Raising a lower bound a few Pauli strings at a time: the π electrons of the cation [CH2+]C=NC with its C2–H7 bond stretched to 1.45 Å

The cation C₃H₆N⁺ (SMILES [CH2+]C=NC, with its heavy atoms numbered from the left), with its C2–H7 bond stretched from 1.09 to 1.45 Å. Bond lengths in Å: C1–C2 1.37; C2–N 1.32. We keep 2 electrons in 3 localized RHF/cc-pVDZ orbitals, and freeze the other 28. Filled in the mean field: 1 = π(C1–C2–N). Empty: 2 = π*(C1–C2), 3 = π*(C2–N).

Let a_p and b_p remove an up and a down electron from orbital p, and E_pq = a_p†a_q + b_p†b_q. Then H = Σ h_pq E_pq + ½ Σ (pq|rs) (E_pq E_rs − δ_qr E_ps) is defined by these rounded integrals, with h_pq = h_qp and (pq|rs) = (qp|rs) = (rs|pq). Any others are set to zero. That can drop small repulsion integrals. With that and the rounding, this H is only a model of the active space. Energies are in millihartree.
h11 = −1114, h22 = −747, h33 = −758, h12 = 45, h13 = −21, h23 = −72
(11|11) = 431, (11|22) = 372, (11|33) = 430, (22|22) = 529, (22|33) = 292, (33|33) = 565
(12|12) = 84, (13|13) = 113, (23|23) = 26
(11|12) = −45, (11|13) = 21, (11|23) = −25, (22|12) = 78, (22|13) = 57, (22|23) = −16, (33|12) = −85, (33|13) = −83, (33|23) = 8
(12|13) = 4, (12|23) = 18, (13|23) = −47

Number the spin orbitals so that c_p = a_p and c_(p+3) = b_p. The Jordan–Wigner transformation gives each a qubit, with c_j = Z_1⋯Z_(j−1)(X_j + iY_j)/2, so that its occupation is (1 − Z_j)/2. Then H is the average of this sum and its image under the exchange of up and down, j ↔ j + 3:
−1255.25 + 195 Z1 − 126.5 Z2 − 177 Z3 − 103 Y2Y3 − 103 X2X3 + 144 Z1Z2 + 158.5 Z1Z3 + 107.75 Z1Z4 + 186 Z1Z5 + 215 Z1Z6 − 19.5 Y1Y3 − 19.5 X1X3 + 133 Z2Z3 + 132.25 Z2Z5 + 146 Z2Z6 + 141.25 Z3Z6 − 4 Y1Z2Y3 − 4 X1Z2X3 + 14.5 Z1Y2Y3 + 14.5 Z1X2X3 + 22.5 Y1Y2Z4 + 22.5 X1X2Z4 + 12.5 Z1Y5Y6 + 12.5 Z1X5X6 + 19 Y1Y2Z3 − 39 Y1Y2Z5 + 42.5 Y1Y2Z6 + 19 X1X2Z3 − 39 X1X2Z5 + 42.5 X1X2Z6 + 8 Y2Y3Z5 + 8 X2X3Z5 − 4 Y2Y3Z6 − 4 X2X3Z6 − 10.5 Y1Z2Y3Z4 − 10.5 X1Z2X3Z4 + 21 Y1Y2Y4Y5 + 42 Y1Y2X4X5 + 9 Y1Y2Y5Y6 + 9 Y1Y2X5X6 − 28.5 Y1Z2Y3Z5 + 41.5 Y1Z2Y3Z6 + 21 X1X2X4X5 + 9 X1X2Y5Y6 + 9 X1X2X5X6 − 28.5 X1Z2X3Z5 + 41.5 X1Z2X3Z6 + 6.5 Y2Y3Y5Y6 + 13 Y2Y3X5X6 + 6.5 X2X3X5X6 + 2 Y1Z2Y3Y4Y5 + 2 X1Z2X3Y4Y5 + 2 Y1Z2Y3X4X5 − 23.5 Y1Z2Y3Y5Y6 − 23.5 Y1Z2Y3X5X6 + 2 X1Z2X3X4X5 − 23.5 X1Z2X3Y5Y6 − 23.5 X1Z2X3X5X6 + 28.25 Y1Z2Y3Y4Z5Y6 + 56.5 Y1Z2Y3X4Z5X6 + 28.25 X1Z2X3X4Z5X6

E₀ is the lowest energy of this finite-basis H for N↑ = 1 up and N↓ = 1 down electrons. ⟨H⟩ is linear in the moments, the expectation values of Pauli strings. As H is real, we can take the state to be real. Then strings with an odd number of Y's have moment zero, and so do those that change N↑ by an odd number. We also average the state over the exchange, so that images have the same moment. Minimizing ⟨H⟩ over all values of the moments that meet a chosen set of necessary conditions is a semidefinite program, and gives a lower bound (the moment or sum-of-squares hierarchy, or bootstrap).

The conditions that we impose are:
- Box bounds: every moment is within ±1.
- The square O†O has ⟨O†O⟩ ≥ 0 for every real combination O of the operators in a chosen basis, so that their moment matrix ⟨A†B⟩ is positive semidefinite. The basis can hold 1 and any string that is quadratic in the fermions: a single Z, or X or Y on each of two qubits with Z's between them, times i if it has one Y. The matrix has two blocks: mixed, for those that change N↑ by one, and same-spin, for the others. A moment enters the program when it first appears in H or in a condition, so a larger basis can bring new unknowns. So we test a candidate on the known part of its matrix, leaving out the operators whose products with it are new moments.
- Sum rules: ⟨(2N↑ − 2)P⟩ = ⟨(2N↓ − 2)P⟩ = 0 for every operator P that the basis can hold, where 2N↑ = 3 − Z1 − Z2 − Z3 and 2N↓ = 3 − Z4 − Z5 − Z6.

This H is small enough to diagonalize, so we do that first. To make a trial state, we take the main kets of the exact lowest state, and optimize and round their amplitudes. This trial state, which we don't normalize, gives an upper bound. Its kets give the qubits in order, with Z = 1 on 0 and Z = −1 on 1.
ψ = 50|100100⟩ − 7|001001⟩ − 5|010010⟩ − 2|001100⟩ − 2|001010⟩ − 2|100001⟩ − 2|010001⟩
Its energy is U ≈ −1821.557, and its correlation energy, counted from its first ket, is 25. By the gap we mean U minus the lower bound, and by a gain or loss a rise or fall of the lower bound. We also use E₀ to judge our progress and decide when to stop.

We start with these operators in the basis:
Block same-spin: 1
The bound is then −2914.

At each step we look for single operators or small groups that would rule out the current minimizer, and shortlist them, mainly by cheap estimates that use ψ. We try each candidate by solving again, and keep the one that raises the bound most per operator. Those that we show or work through are picked afterwards: the winner, and a sample that favours large gains and violations. Choices are made before rounding, and ties or very near ties are broken arbitrarily. Gains, losses and computed bounds follow from the rounded gaps, so a very small gain or loss shows as zero. Moments, matrix entries, weights and other diagnostics are each rounded from unrounded values, so they can disagree in the last digits, or show as zero when small. Numbers are computed in floating point unless they are called proved. Proved bounds are rounded outwards, and the windows between them come from the printed numbers, as do percentages. By the minimizer we mean the optimal moments, taken near their analytic centre if they aren't unique.

In tables, O combines the new operators, and perhaps some already in the basis, so that its square has a negative average at the minimizer.

Steps 1 to 6, showing only what we keep:
step | gap | add | O | ⟨O†O⟩ | in ψ | gain
1 | 1092 | Z1, Y2Y3 | Z1 − Y2Y3 + 1 | −3.0 | 1.1 | 150
2 | 942 | iY1X2 | iY1X2 + 0.7 Z1 − 0.7 Y2Y3 | −0.95 | 2.1 | 94
3 | 848 | Z4 | Z1 + Z4 + 1 | −3.0 | 1.3 | 106
4 | 742 | Y1Z2Y3, X4Z5X6, Z6 | Y1Z2Y3 + 0.9 Z6 + 0.7 X4Z5X6 − 0.9 | −3.9 | 1.2 | 125
5 | 617 | Z2 | Z2 + 0.8 Z1 − 0.7 X4Z5X6 | −0.86 | 0.59 | 78
6 | 539 | Y1Y2 | Z6 + 0.8 Y1Y2 + 0.8 Z4 | −1.2 | 0.71 | 91

The dual solution is a certificate: it writes ⟨H⟩ as the bound plus nonnegative terms, such as weighted squares. A term's slack is its value in ψ, so the slacks add up to the gap and show where the bound, or ψ, falls short. In a tight certificate, an operator's square can therefore have a large weight only if the operator nearly annihilates ψ. A certificate's split into squares isn't unique, so squares that we quote in different places can come from different splits.

Step 7. The gap is 448. We try 25 candidates, and show 11.
(a) The minimizer has ⟨X1X2Y5Y6⟩ = −1 (0.01 in ψ; coefficient 9 in ⟨H⟩, counting every term with this moment), ⟨Y1Z2Y3X4X5⟩ = −1 (−0.08 in ψ; coefficient 2 in ⟨H⟩), ⟨Y1Y2X4X5⟩ = −1 (−0.19 in ψ; coefficient 42 in ⟨H⟩) and ⟨Y1Y3⟩ = −0.13. For O = X4X5 + 0.6 Y1Y2 + 0.6 Y1Z2Y3 + 0.6 Y2Y3,
⟨O†O⟩ = 2.08 + 1.2⟨Y1Y2X4X5⟩ + 1.2⟨Y1Z2Y3X4X5⟩ + 1.2⟨X1X2Y5Y6⟩ + 0.72⟨Y1Y3⟩ = 2.08 − 1.20 − 1.20 − 1.20 − 0.09 = −1.61, against 1.7 in ψ.
Adding X4X5 would constrain ⟨X1X2Z5⟩, ⟨Y1Y2X4X5⟩, ⟨X1X2Y5Y6⟩ and ⟨Y1Z2Y3X4X5⟩, whose box-bound terms have slack 61 + 34 + 9 + 2 = 106. It gains 113.
(b) The minimizer has ⟨X1X2Z6⟩ = −1 (0.00 in ψ; coefficient 42.5 in ⟨H⟩), ⟨Z1Z3⟩ = −0.92 and ⟨X1X2Z4⟩ = −0.20. For O = Z6 + 0.8 X1X2 + 0.7 Z4,
⟨O†O⟩ = 2.13 + 1.6⟨X1X2Z6⟩ + 1.4⟨Z1Z3⟩ + 1.12⟨X1X2Z4⟩ = 2.13 − 1.60 − 1.29 − 0.22 = −0.98, against 0.76 in ψ.
Adding X1X2 would constrain ⟨X1X2Z6⟩ and ⟨X1Z2X3X4X5⟩, whose box-bound terms have slack 20 + 2 = 22. It gains 76.
Gains from other candidates: iY1Z2X3 → 66; X1Z2X3 → 9; iY2X3 → 23; X2X3 → 55; iX2Y3 → 19; iY4Z5X6 → 30; iX4Z5Y6 → 42; Y5Y6 and X5X6 → 106; iY2Z3Z4Z5X6, Y2Z3Z4Z5Y6 and iX3Z4Y5 → 9.
We keep X4X5. The new certificate has X4X5 in the square of Z2 − 0.52 Y1Y2 − 0.41 X4X5 − 0.52 + …, with weight 98, and its cross terms with X4X5 supply all of the coefficient 42 of ⟨Y1Y2X4X5⟩ in ⟨H⟩.

Step 8. The gap is 335. We try 24 candidates, and show 8.
Terms with most slack, taking at most one from each block: the square of Z6 + 0.99 Y1Z2Y3 + 0.94 X4Z5X6 − 0.67 Y2Y3 + … with weight 31 has 63; 24(1 − ⟨Y1Z2Y3Y5Y6⟩) has 23.
(a) The minimizer has ⟨X1X2X5X6⟩ = −1 (0.01 in ψ; coefficient 9 in ⟨H⟩), ⟨X1Z2X3X5X6⟩ = 1 (0.00 in ψ; coefficient −23.5 in ⟨H⟩), ⟨X1X2Y5Y6⟩ = −0.58 (0.01 in ψ; coefficient 9 in ⟨H⟩), ⟨Z2Z3⟩ = 0.83 and ⟨X1Z2X3Y5Y6⟩ = 0.57. For O = X2X3 + 0.8 Y2Y3 + 0.7 X4X5 − 0.7 X4Z5X6,
⟨O†O⟩ = 2.62 − 1.6⟨Z2Z3⟩ + 1.4⟨X1X2X5X6⟩ − 1.4⟨X1Z2X3X5X6⟩ + 1.12⟨X1X2Y5Y6⟩ − 1.12⟨X1Z2X3Y5Y6⟩ = 2.62 − 1.33 − 1.40 − 1.40 − 0.65 − 0.64 = −2.80, against 1.1 in ψ.
Adding X2X3 would constrain ⟨X1Z2X3X5X6⟩, ⟨X2X3Z6⟩, ⟨X1X2X5X6⟩ and ⟨Z1X5X6⟩, whose box-bound terms have slack 23 + 12 + 9 + 5 = 49. It gains 82.
(b) The minimizer has ⟨Y2Y3X5X6⟩ = −1 (0.03 in ψ; coefficient 13 in ⟨H⟩) and ⟨X2X3X5X6⟩ = −1 (0.03 in ψ; coefficient 6.5 in ⟨H⟩). For O = X2X3 + 0.9 Y5Y6 + 0.9 X5X6,
⟨O†O⟩ = 2.62 + 1.8⟨Y2Y3X5X6⟩ + 1.8⟨X2X3X5X6⟩ − 1.62⟨Z2Z3⟩ = 2.62 − 1.80 − 1.80 − 1.34 = −2.32, against 1.2 in ψ.
Adding X2X3, Y5Y6 and X5X6 would constrain ⟨Y1Z2Y3Y5Y6⟩, ⟨Y1Z2Y3X5X6⟩, ⟨X1Z2X3X5X6⟩, ⟨Y2Y3X5X6⟩ and 7 more, whose box-bound terms have slack 23 + 23 + 23 + 13 + 57 = 139. They gain 169, and separately they gain 82, 31 and 51.
Gains from other candidates: iY1Z2X3 → 72; iX1Z2Y3 → 43; Y4Z5Y6 → 24; Y5Y6 → 31; X5X6 → 51; iX2Z3Z4Z5Y6, iY3X4 and iY3Z4X5 → 9.
We keep X2X3. To see why X2X3 and Y2Y3 go together, note that X2X3|100100⟩ = −Y2Y3|100100⟩. So this ket of ψ is annihilated by X2X3 + Y2Y3. Its square averages to 0.13 in ψ, against 1.0 for X2X3 alone. The new certificate has X2X3 in the square of Z1 + 0.94 Z2 − 0.7 Y2Y3 − 0.68 X2X3 + 0.29 X4Z5X6 + …, with weight 59, and its cross terms with X2X3 supply all of the coefficient −23.5 of ⟨X1Z2X3X5X6⟩ in ⟨H⟩.

Step 9. The gap is 252.5. We try 22 candidates, and show 10.
(a) The minimizer has ⟨Y2Y3X5X6⟩ = −1 (0.03 in ψ; coefficient 13 in ⟨H⟩) and ⟨Z3⟩ = 0.97. For O = iY2Z3Z4Z5X6 − 0.7 Y2Z3Z4Z5Y6 + 0.7 iX3Z4Y5,
⟨O†O⟩ = 1.98 − 1.4⟨Z3⟩ + 1.4⟨Y2Y3X5X6⟩ = 1.98 − 1.36 − 1.40 = −0.78, against 0.68 in ψ.
Adding iY2Z3Z4Z5X6, Y2Z3Z4Z5Y6 and iX3Z4Y5 would constrain ⟨Y2Y3X5X6⟩, whose box-bound term has slack 13. They gain 9.5.
(b) The minimizer has ⟨Y1Z2Y3Y5Y6⟩ = 1 (0.00 in ψ; coefficient −23.5 in ⟨H⟩), ⟨Y1Z2Y3X5X6⟩ = 1 (0.00 in ψ; coefficient −23.5 in ⟨H⟩) and ⟨Z2Z3⟩ = 0.87. For O = Y2Y3 + X2X3 − Y4Z5Y6,
⟨O†O⟩ = 3 − 2⟨Z2Z3⟩ − 2⟨Y1Z2Y3Y5Y6⟩ − 2⟨Y1Z2Y3X5X6⟩ = 3.00 − 1.74 − 2.00 − 2.00 = −2.74, against 1.1 in ψ.
Adding Y4Z5Y6 would constrain ⟨Y1Z2Y3Y5Y6⟩, ⟨Y1Z2Y3X5X6⟩, ⟨Y1Z2Y3Y4Z5Y6⟩ and ⟨Y1Z2Y3Y4Y5⟩, whose box-bound terms have slack 23 + 23 + 21 + 2 = 69. It gains 49.8.
Gains from other candidates: iY1Z2X3 → 41.4; iX1Z2Y3 → 29.4; Y4Y5 → 39.7; iY4Z5X6 → 31.5; iX4Z5Y6 → 46.1; Y5Y6 and X5X6 → 86.2; X5X6 → 42.0; Y2Z3Z4Y5, iY3Z4Z5X6 and X3Z4Z5X6 → 9.5.
We keep Y4Z5Y6.

Step 10. The gap is 202.7. We try 22 candidates, and show 10.
Terms with most slack: the square of Y1Z2Y3 − 0.91 Z2 + 0.76 X4Z5X6 + 0.74 Z6 + … with weight 38 has 74; 28(1 + ⟨X1Z2X3X4Z5X6⟩) has 21.
The off-diagonal moments that lower the minimizer's energy most, relative to ψ, are ⟨Y1Z2Y3X4Z5X6⟩ = −0.89 (−0.27 in ψ; coefficient 56.5 in ⟨H⟩), ⟨X1Z2X3X4Z5X6⟩ = −1 (−0.27 in ψ; coefficient 28.25 in ⟨H⟩) and ⟨Y1Y2Y4Y5⟩ = −1 (−0.19 in ψ; coefficient 21 in ⟨H⟩).
add | O | ⟨O†O⟩ | in ψ | gain
iY1Z2X3 | Y1Z2Y3 − 0.7 iY1Z2X3 + 0.7 X4Z5X6 | −0.64 | 0.27 | 58.8
X1X2 | X1X2 − 0.6 Y1Y2 + 0.6 X4X5 + 0.6 X4Z5X6 | −1.5 | 0.80 | 26.3
X1Z2X3 | X1Z2X3 + 0.7 X4X5 + 0.7 X4Z5X6 | −0.82 | 1.5 | 7.0
Y4Y5 | Y2Y3 + X2X3 + Y4Y5 | −2.8 | 1.2 | 40.1
Y4Y5, Y5Y6, X5X6 | Y2Y3 + X2X3 + 0.9 Y5Y6 + 0.8 X5X6 + 0.7 Y4Y5 | −8.9 | 0.87 | 68.5
iY4Z5X6 | Y4Z5Y6 − 0.8 iY4Z5X6 + 0.6 Y1Z2Y3 | −0.55 | 0.15 | 56.3
iX4Z5Y6 | X4Z5X6 + 0.7 Y1Z2Y3 + 0.7 iX4Z5Y6 | −0.64 | 0.27 | 65.0
X5X6 | Y2Y3 + X2X3 + X5X6 | −2.8 | 1.3 | 22.8
Y2Z3Z4Y5, iY3Z4Z5X6, X3Z4Z5X6 | X3Z4Z5X6 − 0.7 Y2Z3Z4Y5 + 0.7 iY3Z4Z5X6 | −0.78 | 0.68 | 9.9
X2Z3Z4X5, iY3Z4Z5X6, Y3Z4Z5Y6 | Y3Z4Z5Y6 − 0.7 X2Z3Z4X5 − 0.7 iY3Z4Z5X6 | −0.78 | 0.68 | 9.9
We keep iX4Z5Y6. Note that iX4Z5Y6|100100⟩ = −X4Z5X6|100100⟩. So this ket of ψ is annihilated by iX4Z5Y6 + X4Z5X6. Its square averages to 0.088 in ψ, against 1.0 for iX4Z5Y6 alone. The new certificate has iX4Z5Y6 in the square of iX4Z5Y6 + 0.78 X4Z5X6 − 0.54 Z2 + 0.49 Y1Z2Y3 + …, with weight 73.

Step 11. The gap is 137.7. We try 22 candidates, and show 6.
Off the diagonal, the energy is lowered most by ⟨X1Z2X3X4Z5X6⟩ = −1 (−0.27 in ψ; coefficient 28.25 in ⟨H⟩), ⟨X1X2Z5⟩ = 0.49 (0.00 in ψ; coefficient −39 in ⟨H⟩) and ⟨Y1Y2Y4Y5⟩ = −1 (−0.19 in ψ; coefficient 21 in ⟨H⟩).
add | O | ⟨O†O⟩ | in ψ | gain
Y4Y5 | Y4Y5 + 0.9 Y2Y3 + 0.9 X2X3 | −2.2 | 1.1 | 36.7
Y4Y5, Y5Y6 | Y2Y3 + X2X3 + 0.8 Y4Y5 + 0.8 Y5Y6 | −4.6 | 1.4 | 49.9
Y4Y5, Y5Y6, X5X6 | Y2Y3 + X2X3 + 0.9 Y5Y6 + 0.9 X5X6 + 0.7 Y4Y5 | −8.6 | 0.89 | 62.3
iX4Y5 | Z2 − X4X5 − 0.7 iX4Y5 − 0.8 | −0.42 | 0.20 | 17.8
X5X6 | X5X6 + 0.9 Y2Y3 + 0.9 X2X3 | −2.2 | 1.2 | 21.1
iX2Z3Z4Z5Y6, iY3Z4X5, X3Z4X5 | iY3Z4X5 + 0.7 iX2Z3Z4Z5Y6 + 0.7 X3Z4X5 | −0.66 | 0.68 | 6.8
We keep Y4Y5. Note that Y4Y5|100100⟩ = X4X5|100100⟩. So this ket of ψ is annihilated by Y4Y5 − X4X5. Its square averages to 0.088 in ψ, against 1.0 for Y4Y5 alone. The new certificate has Y4Y5 in the square of Y4Y5 − 0.98 X4X5 − 0.62 X4Z5X6 + 0.35 Y1Y2 + …, with weight 30, and its cross terms with Y4Y5 supply all of the coefficient 21 of ⟨Y1Y2Y4Y5⟩ in ⟨H⟩.

Step 12. The gap is 101.0. We try 22 candidates, and show 6.
Off the diagonal, the energy is lowered most by ⟨X1Z2X3X4Z5X6⟩ = −1 (−0.27 in ψ; coefficient 28.25 in ⟨H⟩), ⟨X1X2X4X5⟩ = −1 (−0.19 in ψ; coefficient 21 in ⟨H⟩) and ⟨X1X2Z5⟩ = 0.37 (0.00 in ψ; coefficient −39 in ⟨H⟩).
add | O | ⟨O†O⟩ | in ψ | gain
X1X2 | X1X2 + 0.7 X4X5 + 0.7 X4Z5X6 | −0.82 | 1.6 | 19.4
X1Z2X3 | X1Z2X3 + 0.7 X4X5 + 0.7 X4Z5X6 | −0.82 | 1.5 | 20.4
Y5Y6 | Y5Y6 + 0.9 Y2Y3 + 0.9 X2X3 | −2.1 | 1.2 | 13.2
Y5Y6, X5X6 | Y2Y3 + X2X3 + Y5Y6 + X5X6 | −6.9 | 0.51 | 25.6
X5X6 | X5X6 + 0.9 Y2Y3 + 0.9 X2X3 | −2.1 | 1.2 | 13.1
iY2Z3Z4Z5X6, Y2Z3Z4Z5Y6, iX3Z4Y5 | iY2Z3Z4Z5X6 + 0.8 iX3Z4Y5 − 0.7 Y2Z3Z4Z5Y6 | −0.69 | 0.84 | 6.5
We keep X1Z2X3. The new certificate has X1Z2X3 in the square of Y1Y2 − 0.88 X4Z5X6 − 0.84 iY1X2 − 0.5 X1Z2X3 + …, with weight 32, and its cross terms with X1Z2X3 supply all of the coefficient 28.25 of ⟨X1Z2X3X4Z5X6⟩ in ⟨H⟩.

Step 13. The gap is 80.6. We try 22 candidates, and show 7.
Terms with most slack: the square of iX4Z5Y6 + 0.73 X4Z5X6 − 0.62 Y1Y2 + 0.58 iY1X2 + … with weight 45 has 19; 21(1 + ⟨X1X2X4X5⟩) has 17; 13(1 + ⟨Y2Y3X5X6⟩) has 13.
(a) The minimizer has ⟨X1X2X4X5⟩ = −1 (−0.19 in ψ; coefficient 21 in ⟨H⟩), ⟨Z1Z2⟩ = −0.86, ⟨Y1Y2Y4Y5⟩ = −0.36 and ⟨Y1Y2X4X5⟩ = −0.26. For O = X1X2 + X4X5 − 0.6 Y1Y2 − 0.6 Y4Y5,
⟨O†O⟩ = 2.72 + 2⟨X1X2X4X5⟩ + 2.4⟨Z1Z2⟩ − 2.4⟨Y1Y2X4X5⟩ + 0.72⟨Y1Y2Y4Y5⟩ = 2.72 − 2.00 − 2.06 + 0.62 − 0.26 = −0.98, against 0.36 in ψ.
Adding X1X2 would constrain ⟨X1X2X4X5⟩, whose box-bound term has slack 17. It gains 15.6.
(b) The minimizer has ⟨Y2Y3X5X6⟩ = −1 (0.03 in ψ; coefficient 13 in ⟨H⟩), ⟨X2X3X5X6⟩ = −1 (0.03 in ψ; coefficient 6.5 in ⟨H⟩) and ⟨Z2Z3⟩ = 0.71. For O = X5X6 + 0.9 Y2Y3 + 0.9 X2X3,
⟨O†O⟩ = 2.62 + 1.8⟨Y2Y3X5X6⟩ + 1.8⟨X2X3X5X6⟩ − 1.62⟨Z2Z3⟩ = 2.62 − 1.80 − 1.80 − 1.15 = −2.13, against 1.2 in ψ.
Adding X5X6 would constrain ⟨Y2Y3X5X6⟩ and ⟨X2X3X5X6⟩, whose box-bound terms have slack 13 + 7 = 20. It gains 13.5.
Gains from other candidates: iX1Z2Y3 → 7.1; Y5Y6 → 13.5; Y5Y6 and X5X6 → 26.1; iX1Z2Z3Y4, iY2Z3Z4X5 and Y2Z3Z4Y5 → 9.4; iX1Z2Z3Y4, iY2Z3Z4X5 and X2Z3Z4X5 → 9.4.
We keep X1X2. Note that X1X2|100100⟩ = iY1X2|100100⟩. So this ket of ψ is annihilated by X1X2 − iY1X2. Its square averages to 0.13 in ψ, against 1.0 for X1X2 alone. The new certificate has X1X2 in the square of Z2 − 0.97 Z6 + 0.96 iY1X2 − 0.54 X1X2 − 0.43 X4X5 + …, with weight 45, and its cross terms with X1X2 supply all of the coefficient 21 of ⟨X1X2X4X5⟩ in ⟨H⟩.

Step 14. The gap is 65.0. We try 23 candidates, and show 7.
Off the diagonal, the energy is lowered most by ⟨Y2Y3X5X6⟩ = −1 (0.03 in ψ; coefficient 13 in ⟨H⟩), ⟨Y2Y3⟩ = 0.14 (0.02 in ψ; coefficient −103 in ⟨H⟩) and ⟨X2X3⟩ = 0.14 (0.02 in ψ; coefficient −103 in ⟨H⟩).
add | O | ⟨O†O⟩ | in ψ | gain
iX2Y3 | Z2 − 0.8 Z6 + 0.7 X2X3 + 0.7 iX2Y3 − 0.5 Z4 − 0.6 | −0.13 | 0.10 | 0.9
iY4X5 | X4X5 − 0.8 iY4X5 − 0.6 iX4Z5Y6 + 0.5 X1X2 − 0.5 Y4Z5Y6 | −0.16 | 0.22 | 12.2
iX4Y5 | X4X5 + 0.8 iX4Y5 + 0.6 X1X2 − 0.5 iX4Z5Y6 − 0.4 X4Z5X6 | −0.28 | 0.24 | 10.9
Y5Y6, X5X6 | Y2Y3 + X2X3 + Y5Y6 + X5X6 | −6.8 | 0.51 | 23.7
X5X6 | X5X6 + 0.9 Y2Y3 + 0.9 X2X3 | −2.1 | 1.2 | 11.8
iY2Z3Z4Z5X6, Y2Z3Z4Z5Y6, iX3Z4Y5 | iY2Z3Z4Z5X6 + 0.8 iX3Z4Y5 − 0.7 Y2Z3Z4Z5Y6 | −0.69 | 0.84 | 6.5
X2Z3Z4Z5X6, iX2Z3Z4Z5Y6, iY3Z4X5 | iX2Z3Z4Z5Y6 + 0.8 iY3Z4X5 + 0.7 X2Z3Z4Z5X6 | −0.69 | 0.84 | 6.5
We keep iY4X5. Note that iY4X5|100100⟩ = Y4Y5|100100⟩. So this ket of ψ is annihilated by iY4X5 − Y4Y5. Its square averages to 0.045 in ψ, against 1.0 for iY4X5 alone. The new certificate has iY4X5 in the square of iY4X5 + 0.92 iX4Z5Y6 − 0.69 Y4Y5 + 0.36 Y4Z5Y6 + …, with weight 50, and its cross terms with iY4X5 supply −37 of the coefficient −103 of ⟨Y2Y3⟩ in ⟨H⟩.

Step 15. The gap is 52.8. We try 22 candidates, and show 8.
Terms with most slack: the square of Z6 − 0.99 Z2 + 0.57 iX4Z5Y6 + 0.54 Z4 + … with weight 62 has 16; 13(1 + ⟨Y2Y3X5X6⟩) has 13.
add | O | ⟨O†O⟩ | in ψ | gain
iY1Z2X3 | Y1Z2Y3 − 0.9 iY1Z2X3 + 0.4 Y4Z5Y6 + 0.2 X4X5 | −0.063 | 0.048 | 2.3
Y5Y6 | Y5Y6 + 0.9 Y2Y3 + 0.9 X2X3 | −2.2 | 1.2 | 12.6
Y5Y6, X5X6 | Y2Y3 + X2X3 + Y5Y6 + X5X6 | −7.1 | 0.51 | 25.6
X5X6 | X5X6 + 0.9 Y2Y3 + 0.9 X2X3 | −2.2 | 1.2 | 13.1
iY2Z3Z4Z5X6, Y2Z3Z4Z5Y6, iX3Z4Y5 | iY2Z3Z4Z5X6 − 0.7 Y2Z3Z4Z5Y6 + 0.7 iX3Z4Y5 | −0.68 | 0.68 | 7.2
iY2Z3Z4Z5X6, Y3Z4Y5, iX3Z4Y5 | iX3Z4Y5 + 0.7 iY2Z3Z4Z5X6 − 0.7 Y3Z4Y5 | −0.68 | 0.68 | 7.2
X2Z3Z4X5, Y3Z4Z5Y6, iX3Z4Z5Y6 | Y3Z4Z5Y6 − 0.7 X2Z3Z4X5 − 0.7 iX3Z4Z5Y6 | −0.68 | 0.68 | 7.2
iX2Z3Z4Z5Y6, iY3Z4X5, X3Z4X5 | iY3Z4X5 + 0.7 iX2Z3Z4Z5Y6 + 0.7 X3Z4X5 | −0.68 | 0.68 | 7.2
We keep X5X6. The new certificate has X5X6 in the square of iX4Z5Y6 − 0.77 Y2Y3 + 0.74 Y4Z5Y6 − 0.48 X5X6 − 0.38 X2X3 + …, with weight 18, and its cross terms with X5X6 supply all of the coefficient 6.5 of ⟨X2X3X5X6⟩ in ⟨H⟩.

Steps 16 and 17, showing only what we keep:
step | gap | add | O | ⟨O†O⟩ | in ψ | gain
16 | 39.7 | Y5Y6 | Y2Y3 + Y5Y6 + 0.9 X2X3 | −2.3 | 1.2 | 12.5
17 | 27.21 | iY1Z2X3 | Y1Z2Y3 − 0.8 iY1Z2X3 + 0.5 Y4Z5Y6 + 0.2 X4X5 | −0.13 | 0.11 | 3.08

Step 18. The gap is 24.13. We try 12 candidates, and show 7.
Terms with most slack: the square of Z2 − 0.99 Z6 − 0.57 Z4 + 0.57 iY1Z2X3 + … with weight 62 has 14.
Off the diagonal, the energy is lowered most by ⟨Y1Y2X4X5⟩ = −0.39 (−0.19 in ψ; coefficient 42 in ⟨H⟩), ⟨Y1Z2Y3X4Z5X6⟩ = −0.40 (−0.27 in ψ; coefficient 56.5 in ⟨H⟩), ⟨X1X2X4X5⟩ = −0.48 (−0.19 in ψ; coefficient 21 in ⟨H⟩) and ⟨Y2Y3⟩ = 0.08 (0.02 in ψ; coefficient −103 in ⟨H⟩).
Gains from some candidates: iX1Y2 → 1.06; iY2X3, Z3 and Z5 → 0.41; iX2Y3 → 0.60; iX2Y3, Z3 and Z5 → 0.60; iX4Y5 → 1.06; Z5, iY5X6 and iX5Y6 → 2.15; iX5Y6 → 0.57.
A larger group can help where its members can't. So when progress is slow, we may also add many of a block's operators at once, and repeatedly drop those that the certificate needs least. Of the groups along the way that are small enough for one step (never over 14) and keep over 15% of the gain that the pruning starts with, we take the one that gains most per operator. Blocks that lack fewer than four operators are left out. A dash means that the operators added gain too little to be worth pruning, or that pruning left no such group.
block | missing operators | gain from all | group left by pruning | its gain | per operator
same-spin | 10 | 3.89 | iX1Y2, iX2Y3, Z3, iY5X6 | 3.89 | 0.97
mixed | 36 | 23.95 | iY1Z2Z3X4, iY2Z3Z4X5, Y2Z3Z4Y5, X2Z3Z4X5, iX2Z3Z4Y5 | 6.85 | 1.37
We keep iY1Z2Z3X4, iY2Z3Z4X5, Y2Z3Z4Y5, X2Z3Z4X5 and iX2Z3Z4Y5.

Steps 19 and 20, showing only what we keep:
step | gap | add | O | ⟨O†O⟩ | in ψ | gain
19 | 17.28 | iX1Y2 | X1X2 + 0.9 iX1Y2 + 0.8 Z4 + 0.6 Z6 + 0.3 Y4Y5 | −0.061 | 0.088 | 2.85
20 | 14.43 | iY2Z3X4, X2Z3X4 | Y2Z3Z4Y5 − iX2Z3Z4Y5 − 0.9 iY2Z3X4 − 0.8 X2Z3X4 − 0.2 iY1Z2Z3X4 | −0.15 | 0.051 | 2.60

Step 21. The gap is 11.83. We try 25 candidates, and show 4.
Off the diagonal, the energy is lowered most by ⟨Y1Z2Y3X4Z5X6⟩ = −0.39 (−0.27 in ψ; coefficient 56.5 in ⟨H⟩), ⟨Y1Z2Y3Y4Z5Y6⟩ = −0.39 (−0.27 in ψ; coefficient 28.25 in ⟨H⟩) and ⟨X1Z2X3X4Z5X6⟩ = −0.39 (−0.27 in ψ; coefficient 28.25 in ⟨H⟩).
Gains from some candidates: iY2X3, iX2Y3 and Z3 → 0.53; Y1Z2Z3Y4, X1Z2Z3X4 and iX1Z2Z3Z4Y5 → 1.24; iY1Z2Z3Z4Z5X6, Y3Y4 and iX3Y4 → 1.04; X3Z4Z5X6 and iX3Z4Z5Y6 → 0.04.
We again try pruning whole blocks.
block | missing operators | gain from all | group left by pruning | its gain | per operator
same-spin | 9 | 0.59 | – | – | –
mixed | 29 | 11.65 | iX1Z2Z3Y4, Y3Y4, iY3Z4Z5X6, Y3Z4Z5Y6, iX3Y4, X3Z4Z5X6, iX3Z4Z5Y6 | 8.38 | 1.20
We keep iX1Z2Z3Y4, Y3Y4, iY3Z4Z5X6, Y3Z4Z5Y6, iX3Y4, X3Z4Z5X6 and iX3Z4Z5Y6.

Step 22, showing only what we keep:
step | gap | add | O | ⟨O†O⟩ | in ψ | gain
22 | 3.45 | Y1Z2Z3Z4Y5 | iY2Z3X4 − Y2Z3Z4Y5 + X2Z3X4 + iX2Z3Z4Y5 + 0.2 iY1Z2Z3X4 − 0.2 Y1Z2Z3Z4Y5 | −0.020 | 0.018 | 0.95

With 36 operators added, the bound is −1824.056 and the gap is 2.499. We stop here to keep the program small.

Gains from completing one block: same-spin → 1.812; mixed → 2.321.
Putting every allowed operator into the basis would leave a gap of 0.178.

The sum-of-squares certificate for the conditions that we chose, rounded to rational numbers and verified in exact arithmetic, proves E₀ ≥ −1824.057. These are some of its main squares:
weight | operator | slack
72 | Y1Z2Y3 − 0.86 iY1Z2X3 + 0.48 Z6 + 0.39 X4Z5X6 + … | 0.77
68 | Y4Y5 − 0.94 iY4X5 − 0.63 iX4Z5Y6 − 0.63 X4Z5X6 + … | 0.38
52 | iY3Z4Z5X6 + 0.85 X3Z4Z5X6 − 0.44 iX3Y4 + 0.42 Y3Y4 + … | 0.49
35 | iX2Z3Z4Y5 − 0.98 Y2Z3Z4Y5 + 0.89 X2Z3X4 + 0.87 iY2Z3X4 + … | 0.41
16 | iX3Z4Z5Y6 + 0.71 iY1Z2Z3X4 − 0.61 X2Z3X4 − 0.58 Y3Z4Z5Y6 + … | 0.23
14 | Y1Y2 − 0.9 iY1X2 + 0.64 X4Z5X6 + 0.61 iX4Z5Y6 + … | 0.18

With the trial state, we have proved −1824.057 ≤ E₀ ≤ −1821.556, a window of 2.501, or 10% of ψ's correlation energy. Our earlier diagonalization gave E₀ ≈ −1821.735, so the lower bound is off by 2.322 and the upper by 0.179.